Bounds on ground-state correlations in the spinless t–V model on a chain with triangles and four sites per cell at n = 1/2

Spinless fermions move on an infinite one-dimensional lattice with sites A, B, C and D in each cell. Each cell's bonds, with the far end's cell offset in brackets, are of five types:
  α: A–B
  β: A–C, C–A(1)
  γ: A–D, D–A(1)
  δ: C–D
  ζ: D–D(1)
Coordination numbers are 5 for A and D, 1 for B, and 3 for C.

  H = Σ_bonds [−t T_ij + V q_i q_j],

with T_ij = c†_i c_j + h.c. and q_i = n_i − ½. Here t = 1 and V = 2. There are n = 1/2 fermions per site, or 2 per cell, and e is the ground-state energy per site. What can be proved about ⟨q(D0) q(D1)⟩ and ⟨T(C0,D0)⟩ and about other local means, in any ground state averaged over the translations and point symmetries of H? Sites are named by position, so B1 is site B of cell 1.

Bounds and proved ranges are rounded outwards (lower ends down, upper ends up). Percentages and ratios come from the printed numbers.

The state's expectation values (moments) have the given density, and obey four more kinds of constraint. Minimizing and maximizing a mean over all symmetric moments that do so is a semidefinite program, whose dual certifies the range.

Positivity: ⟨O†O⟩ ≥ 0 for every O on one bond, and for all linear combinations of the following. Operators are taken from windows: those of radius 0 to 3, counted in bonds, around the sites A0 D0 hold 2, 8, 14 and 22 sites. The largest supplies c_i. That of radius 1 supplies n_i; c†_i c_j; c_i c_j; q_i c_j. Here a pair i, j is a bond. Adjoints are included. Positivity is also imposed for all O on the sites C0 D0 A1 B1 C1 D1. These involve 599 moments and give e ≥ −0.9846.

Energy: a ground state lies below every trial state. Uncorrelated sites, filled at random, have energy 0. A Hartree–Fock state with about equal densities on equivalent sites gives e ≤ −0.9278. Matrix-product states of bond dimension 16 and 40 give e ≤ −0.9505 and −0.9511. So the moments' energy is held below −0.9511.

Stationarity: ⟨[H, O]⟩ = 0 for every number-conserving O. A search among O of low degree gave 31 independent equations with no new moments, raising the bound to −0.9814. Of six simple examples, the three most violated without stationarity follow.
O = c†_i c_j − h.c., with i = D0, j = C0, gives after merging equivalent terms
  −2⟨q(C0)⟩ + 2⟨q(D0)⟩ − 2⟨T(A0,C0)⟩ + 2⟨T(A0,D0)⟩ − 2⟨T(C0,D1)⟩ + 4⟨q(D1) T(C0,D0)⟩ = 0.
From the best trial state's unrounded means these terms are about 0.09762, −0.05854, −0.61454, 0.45016, 0.14820 and −0.02288, with sum 0.00002. Without stationarity, the moments found at the lowest and highest ⟨q(D0) q(D1)⟩ make it −0.17 and −0.10.
O = c†_i c_j − h.c., with i = D1, j = A1, gives after merging equivalent terms
  −2⟨q(A1)⟩ + 2⟨q(D1)⟩ − ⟨T(A1,C1)⟩ − ⟨T(A1,D1)⟩ + ⟨T(B1,D1)⟩ + ⟨T(C1,D1)⟩ − ⟨T(A1,A2)⟩ − ⟨T(A1,D2)⟩ + ⟨T(D1,D2)⟩ + ⟨T(C0,D1)⟩ − 2⟨q(B1) T(A1,D1)⟩ + 2⟨q(A1) T(D1,A2)⟩ + 2⟨q(D2) T(A1,D1)⟩ − 2⟨q(C0) T(A1,D1)⟩ = 0.
From the best trial state's unrounded means these terms are about 0.09, −0.06, −0.31, −0.23, −0.25, 0.67, 0.04, 0.06, 0.30, −0.07, −0.26, 0.02, 0.01 and −0.01, which cancel to two decimals. Without stationarity, the moments found at the lowest and highest ⟨q(D0) q(D1)⟩ make it −0.01 and −0.15.
O = q_k c†_i c_j − h.c., with i = A1, j = C1, k = B1, gives after merging equivalent terms
  2⟨q(A1) q(B1)⟩ + 0.5⟨T(A1,C1)⟩ − 2⟨q(B1) q(C1)⟩ − ⟨q(A1) T(B1,C1)⟩ + ⟨q(B1) T(A1,D1)⟩ − ⟨q(B1) T(C1,D1)⟩ + ⟨q(B1) T(A1,A2)⟩ − ⟨q(B1) T(C0,C1)⟩ − ⟨q(B1) T(D0,C1)⟩ − 2⟨q(B1) q(A2) T(A1,C1)⟩ + 2⟨q(C0) q(B1) T(A1,C1)⟩ + 2⟨q(D0) q(B1) T(A1,C1)⟩ = 0.
From the best trial state's unrounded means these terms are about −0.35, 0.15, −0.01, 0.12, 0.13, −0.09, 0.01, 0.03, 0.01, −0.01, −0.01 and 0.02, which cancel to two decimals. Without stationarity, the moments found at the lowest and highest ⟨q(D0) q(D1)⟩ make it 0.06 and 0.07.

Stability: the state is a ground state of H − μN for some chemical potential μ, so ⟨O†[H − μN, O]⟩ ≥ 0. This is imposed for linear combinations of one-site operators from the window of radius 1. Since μ is unknown, they have to conserve N. For Hermitian O it is the sum rule ⟨[O, [H, O]]⟩ ≥ 0:
  O = q(D0) gives 2⟨T(A0,D0)⟩ + ⟨T(C0,D0)⟩ + 2⟨T(D0,D1)⟩ ≥ 0.

The table has the proved ranges as constraints are added, and then as some are weakened again.
constraints | ⟨q(D0) q(D1)⟩ | ⟨T(C0,D0)⟩ | seconds
single bonds and energy | −0.250 to 0.250 | −1.000 to 1.000 | <0.1
positivity and energy | −0.197 to −0.008 | 0.122 to 0.833 | 2
+ stationarity | −0.194 to −0.012 | 0.166 to 0.798 | 2
+ stability | −0.194 to −0.012 | 0.166 to 0.798 | 2
all four, with the mean-field ceiling −0.9278 | −0.208 to 0.023 | 0.045 to 0.839 | 2
no energy ceiling | −0.250 to 0.250 | −0.469 to 0.945 | 2
no energy ceiling and no stability | −0.250 to 0.250 | −0.925 to 0.945 | 1
For ⟨q(D0) q(D1)⟩, stationarity narrows the range by 3.7%. With no ceiling it is 2.7 times as wide. For ⟨T(C0,D0)⟩, stationarity narrows the range by 11%. With no ceiling it is 2.2 times as wide, and there stability cuts 24% of the range.

With all constraints, the proved ranges are these, beside uncertified values.
mean | bonds apart | proved range | best trial state | mean field
⟨q(D0)⟩ | 0 | −0.093 to 0.059 | −0.029 | −0.037
⟨q(C0)⟩ | 0 | −0.160 to 0.126 | −0.049 | −0.059
⟨q(A0)⟩ | 0 | −0.137 to 0.066 | −0.044 | −0.054
⟨q(B0)⟩ | 0 | −0.065 to 0.216 | 0.122 | 0.149
⟨T(C0,D0)⟩ | 1 | 0.166 to 0.798 | 0.672 | 0.763
⟨T(D0,D1)⟩ | 1 | 0.103 to 0.573 | 0.301 | 0.264
⟨T(A0,B0)⟩ | 1 | 0.424 to 0.874 | 0.800 | 0.829
⟨T(A0,C0)⟩ | 1 | 0.201 to 0.476 | 0.307 | 0.286
⟨T(A0,D0)⟩ | 1 | 0.105 to 0.322 | 0.225 | 0.242
⟨q(D0) q(D1)⟩ | 1 | −0.194 to −0.012 | −0.066 | −0.016
⟨q(A0) q(B0)⟩ | 1 | −0.211 to −0.104 | −0.176 | −0.180
⟨q(A0) q(D0)⟩ | 1 | −0.058 to 0.018 | −0.015 | −0.013
⟨q(A0) q(C0)⟩ | 1 | −0.146 to −0.009 | −0.037 | −0.017
⟨q(C0) q(D0)⟩ | 1 | −0.188 to 0.005 | −0.136 | −0.144
⟨q(A0) q(D1)⟩ | 2 | −0.092 to 0.104 | 0.001 | 0.001
⟨q(A0) q(A1)⟩ | 2 | −0.083 to 0.130 | 0.008 | 0.003

The ranges prove, for instance, ⟨T(A0,B0)⟩ > ⟨T(A0,D0)⟩ and ⟨q(A0) q(D0)⟩ > ⟨q(A0) q(B0)⟩. They exclude none of the mean-field values. The energy itself is known to 3.2% of the 0.9511 gained over the uncorrelated sites: −0.9814 ≤ e ≤ −0.9511.